The two lowest [3,1]S levels of four electrons on a many-valley donor of charge 6, by Lehmann's method

In an isotropic effective-mass model, four electrons with spin and valley labels are bound to a fixed charge Z = 6. In the continuum and in effective hartree, H = Σᵢ(pᵢ²/2 − 6/rᵢ) + Σᵢ<ⱼ 1/rᵢⱼ. The sector [3,1]S has an orbital function of Young symmetry [3,1] (three electrons can share an orbital, but not four), L = 0 and even parity, with multiplets at E₁ ≤ E₂ ≤ …. Enclose E₁ and E₂.

Bounds and ranges are rounded outwards (lower ends down, upper ends up), with c and η rounded up. Gaps and the last table's ranges come from the printed numbers.

For a large nuclear charge Z, first-order perturbation theory gives:
order as Z → ∞ | configuration | energy | at Z = 6
1 | 1s³2s | −(13/8)Z² + 2.4827Z | −43.60
2 | 1s³3s | −(14/9)Z² + 2.1677Z | −42.99
3 | 1s³4s | −(49/32)Z² + 2.0456Z | −42.85

Lehmann's method needs a proved count of the [3,1]S levels below some ρ. Bazley's inequality 1/r₁₂ ≥ P(P r₁₂ P)⁻¹P gives solvable Hamiltonians below H, where P projects on pairs from a set of hydrogenic and compact Slater-type orbitals. All omitted orbitals of each l are lowered to the first of them (marked ≥) and feel no repulsion, so the lowest state that uses one is infinitely degenerate, and caps every bound.
orbitals | states | cap (core + omitted orbitals) | E₁ ≥ | E₂ ≥ | E₃ ≥
no repulsion | – | – | −58.5 | −56 | −55.125
1s–4s | 45 | [3]S + ≥5s at −46.217 | −47.109 | −46.217 | −46.217
1s–6s + 5 compact | 1001 | [3]S + ≥7s at −44.252 | −45.449 | −44.503 | −44.252
1s–6s + 9 compact | 2744 | [3]S + ≥7s at −44.124 | −45.294 | −44.368 | −44.124
1s–6s + 14 compact | 8444 | [3]S + ≥7s at −44.074 | −45.219 | −44.310 | −44.074
1s–6s + 25 compact | 53951 | [3]S + ≥7s at −44.025 | −45.151 | −44.257 | −44.025

From above, 500 Gaussians exp(−Σ aᵢⱼ rᵢ·rⱼ), projected on [3,1]S, give E₁ ≤ −45.031592 and E₂ ≤ −44.14671. E₁ and E₂ are at least 0.77 apart; E₂ and E₃ are at least 0.12 apart. So exactly two levels lie below ρ = −44.025.

If (H − x)(H − ρ)/(H + c) is negative on a j-dimensional trial space, with H + c > 0, at least j levels lie between x and ρ. For normalized Ritz vectors ψᵢ with values Uᵢ, the inverse is needed only on Rᵢ = (H − Uᵢ)ψᵢ, and only from above (Goerisch). Split H into kinetic and potential energy, T + V. In this sector H ≥ −45.151, so a dilation gives 0.86T + V ≥ −45.151/0.86. Hence H + c ≥ 0.14(T + 4) for c = 53.07 ≥ 0.14 × 4 + 45.151/0.86. Heat kernels then give a matrix η ≥ ⟨Rᵢ,(T + 4)⁻¹Rⱼ⟩. As (ρ + c)/0.14 ≤ 64.7, level i loses about 64.7ηᵢᵢ/(ρ − Uᵢ) while that is well below the spacings. Otherwise a higher vector's loss can drag down the levels beneath it. The proved bounds solve the whole 2×2 problem, in ball arithmetic.
15 Gaussians (1.4 s):
  U₁ = −44.966, ‖R₁‖² = 300, η₁₁ = 0.0611, proved E₁ ≥ −51.89
  U₂ = −44.0889, ‖R₂‖² = 296, η₂₂ = 0.0584, proved E₂ ≥ −47.73
50 Gaussians (6.7 s):
  U₁ = −45.026, ‖R₁‖² = 101, η₁₁ = 0.00409, proved E₁ ≥ −45.660
  U₂ = −44.143, ‖R₂‖² = 99.1, η₂₂ = 0.00327, proved E₂ ≥ −45.26
180 Gaussians (57 s):
  U₁ = −45.0314, ‖R₁‖² = 24.7, loss ≈ 64.7 × 1.90×10⁻⁴/1.01 = 0.012, proved E₁ ≥ −45.0437
  U₂ = −44.1465, ‖R₂‖² = 24.0, loss ≈ 64.7 × 1.64×10⁻⁴/0.122 = 0.087, proved E₂ ≥ −44.2326
500 Gaussians (440 s):
  U₁ = −45.031592, ‖R₁‖² = 5.54, loss ≈ 64.7 × 1.05×10⁻⁵/1.01 = 6.7×10⁻⁴, proved E₁ ≥ −45.032265
  U₂ = −44.14671, ‖R₂‖² = 5.64, loss ≈ 64.7 × 1.05×10⁻⁵/0.122 = 0.0056, proved E₂ ≥ −44.15225

Lower bounds with 500 Gaussians, and gaps relative to binding energies of about 1.48 and 0.595:
method | E₁ | E₂
comparison Hamiltonian | −45.151 (8.1%) | −44.257 (19%)
Lehmann without the weight 1/(H + c) | −90.6 (3100%) | −50.54 (1100%)
one vector, ρ = the next comparison level | −45.032441 (0.057%) | −44.15225 (0.93%)
one vector, ρ = the bound just proved for the level above | −45.032350 (0.051%) | −44.15225 (0.93%)
both vectors together | −45.032265 (0.045%) | −44.15225 (0.93%)
For E₁, moving ρ from −44.257 to −44.025 by including the higher vector narrows the gap by a factor of 1.3.

The [3,1]S continuum starts at the lowest [3]S level of three electrons, which a separate calculation puts in [−43.55163, −43.55161]. The best enclosures follow, with each binding energy also written as 4.5/ν². The last two columns are the trial states', and uncertified.
i | Eᵢ | Eᵢ − E₁ | binding | ν | ⟨Σrᵢ⟩ | repulsion
1 | [−45.032265, −45.031592] | 0 | [1.47996, 1.48066] | [1.74332, 1.74374] | 2.40 | 12.01
2 | [−44.15225, −44.14671] | [0.8793, 0.8856] | [0.5950, 0.6007] | [2.737, 2.751] | 4.65 | 10.69